Landau levels with both Rashba and Dresselhaus coupling

An electron in the continuum plane has H = ½π² + (σ_xπ_y − σ_yπ_x) + 0.8(σ_xπ_x − σ_yπ_y) − ½σ_z, with π = p + (−y, x) for a field B = 2, Pauli matrices σ and ħ = m = e = 1. With n the Landau index, the parity (−1)ⁿσ_z is conserved. Enclose E, the third Landau level of parity +1.

Bounds, including intermediate ones, are rounded outwards (lower ones down, upper ones up). Relative gaps and percentages come from the printed numbers.

The state (n, σ_z) has energy 2(n + ½) − ½σ_z. The Rashba term joins (n, ↑) to (n + 1, ↓), with the squared element 2·2·1²(n + 1) = 4(n + 1). The Dresselhaus term joins (n, ↓) to (n + 1, ↑), with 2.56(n + 1). The sector is a chain with energies aᵢ and bonds bᵢ from i to i + 1:
i | n, spin | aᵢ | bᵢ²
0 | 0, ↑ | 0.5 | 4
1 | 1, ↓ | 3.5 | 5.12
2 | 2, ↑ | 4.5 | 12
3 | 3, ↓ | 7.5 | 10.24
4 | 4, ↑ | 8.5 | 20
5 | 5, ↓ | 11.5 | 15.36
6 | 6, ↑ | 12.5 | 28
7 | 7, ↓ | 15.5 | 20.48
8 | 8, ↑ | 16.5 | 36
9 | 9, ↓ | 19.5 | 25.6
10 | 10, ↑ | 20.5 | 44
11 | 11, ↓ | 23.5 | 30.72
12 | 12, ↑ | 24.5 | 52
13 | 13, ↓ | 27.5 | 35.84

Cutting the chain gives upper bounds. For lower bounds, Cauchy–Schwarz trades each bond b of the tail for shifts −w and −b²/w of its two sites. If the tail then stays above ε, there are at most as many levels below ε as negative pivots dᵢ = aᵢ − ε − bᵢ²/dᵢ₊₁.

Keep 6 sites, with w alternating between 2.6 and 3 from b₅ on. Site 6 becomes 12.5 − 3 − 15.36/2.6 ≥ 3.59, and site 7 becomes 15.5 − 2.6 − 28/3 ≥ 3.56. Every two sites these rise by 2.0 and 1.3. At ε = 3.51:
  d₅ = 7.99 − 2.6 ≈ 5.39
  d₄ = 4.99 − 20/5.39 ≈ 1.27942
  d₃ = 3.99 − 10.24/1.27942 ≈ −4.0136
  d₂ = 0.99 + 12/4.0136 ≈ 3.9798
  d₁ = −0.01 − 5.12/3.9798 ≈ −1.2965
  d₀ = −3.01 + 4/1.2965 ≈ 0.075
With two negative pivots, E ≥ 3.51. The plain cut at ε = 3.95 has
  d₅ = 7.55
  d₄ = 4.55 − 20/7.55 ≈ 1.900993
  d₃ = 3.55 − 10.24/1.900993 ≈ −1.83666
  d₂ = 0.55 + 12/1.83666 ≈ 7.0836
  d₁ = −0.45 − 5.12/7.0836 ≈ −1.1728
  d₀ = −3.45 + 4/1.1728 ≈ −0.039
With three negative pivots, E ≤ 3.95.

Keep 12 sites, with w alternating between 1.7 and 2.4 from b₁₁ on. Site 12 becomes 24.5 − 2.4 − 30.72/1.7 ≥ 4.029411, and site 13 becomes 27.5 − 1.7 − 52/2.4 ≥ 4.133333. Every two sites these rise by 0.99 and 0.67. At ε = 3.540953:
  d₁₁ = 19.959047 − 1.7 ≈ 18.259047
  d₁₀ = 16.959047 − 44/18.259047 ≈ 14.5492827
  d₉ = 15.959047 − 25.6/14.5492827 ≈ 14.1995101
  d₈ = 12.959047 − 36/14.1995101 ≈ 10.4237483
  d₇ = 11.959047 − 20.48/10.4237483 ≈ 9.9943027
  d₆ = 8.959047 − 28/9.9943027 ≈ 6.15745085
  d₅ = 7.959047 − 15.36/6.15745085 ≈ 5.46450821
  d₄ = 4.959047 − 20/5.46450821 ≈ 1.29906531
  d₃ = 3.959047 − 10.24/1.29906531 ≈ −3.9235436
  d₂ = 0.959047 + 12/3.9235436 ≈ 4.0175067
  d₁ = −0.040953 − 5.12/4.0175067 ≈ −1.31537527
  d₀ = −3.040953 + 4/1.31537527 ≈ 0.0000043
With two negative pivots, E ≥ 3.540953. The plain cut at ε = 3.540972 has
  d₁₁ = 19.959028
  d₁₀ = 16.959028 − 44/19.95903 ≈ 14.754512
  d₉ = 15.959028 − 25.6/14.754512 ≈ 14.2239655
  d₈ = 12.959028 − 36/14.2239655 ≈ 10.42808823
  d₇ = 11.959028 − 20.48/10.42808823 ≈ 9.995101387
  d₆ = 8.959028 − 28/9.995101387 ≈ 6.157655716
  d₅ = 7.959028 − 15.36/6.157655716 ≈ 5.4645722025
  d₄ = 4.959028 − 20/5.4645722025 ≈ 1.2990891688
  d₃ = 3.959028 − 10.24/1.2990891688 ≈ −3.923417829
  d₂ = 0.959028 + 12/3.923417829 ≈ 4.017585748
  d₁ = −0.040972 − 5.12/4.017585748 ≈ −1.315369193
  d₀ = −3.040972 + 4/1.315369193 ≈ −0.00000067
With three negative pivots, E ≤ 3.540972.

In exact arithmetic, with gaps relative to the cyclotron energy 2:
sites | first w | lower | upper | relative gap | seconds
3 | 3.9 | 1.2 | 6.6 | 2.7 | 0.03
4 | 3.9 | 2.1 | 5.3 | 1.6 | 0.03
5 | 4 | 3.3 | 4.6 | 0.65 | 0.04
6 | 2.6 | 3.51 | 3.95 | 0.22 | 0.04
8 | 2 | 3.540 | 3.576 | 0.018 | 0.04
10 | 1.8 | 3.5409 | 3.5422 | 6.5e-4 | 0.04
12 | 1.7 | 3.540953 | 3.540972 | 9.5e-6 | 0.04
15 | 2.3 | 3.540953989 | 3.540954006 | 8.5e-9 | 0.04

The eigenstate's weights on sites 0 to 11 are about 0.0857, 0.1980, 0.0628, 0.0490, 0.2971, 0.1990, 0.0806, 0.0226, 0.0043, 7.6e-4, 9.2e-5 and 1.2e-5 (uncertified). They give ⟨σ_z⟩ ≈ 0.061. Second-order perturbation theory from site 2 gives 4.5 + 5.12/1 − 12/3 ≈ 5.620, which is above the best upper bound by 104% of 2.

The first three levels of each parity:
parity | level | lower | upper
+1 | 1 | −0.85600 | −0.85599
+1 | 2 | 1.13901 | 1.13902
+1 | 3 | 3.54095 | 3.54096
−1 | 1 | −0.52573 | −0.52572
−1 | 2 | 1.61871 | 1.61872
−1 | 3 | 3.14063 | 3.14064
The ground level has parity +1, and the first gap lies between 0.33026 and 0.33028, against 1 without spin–orbit coupling.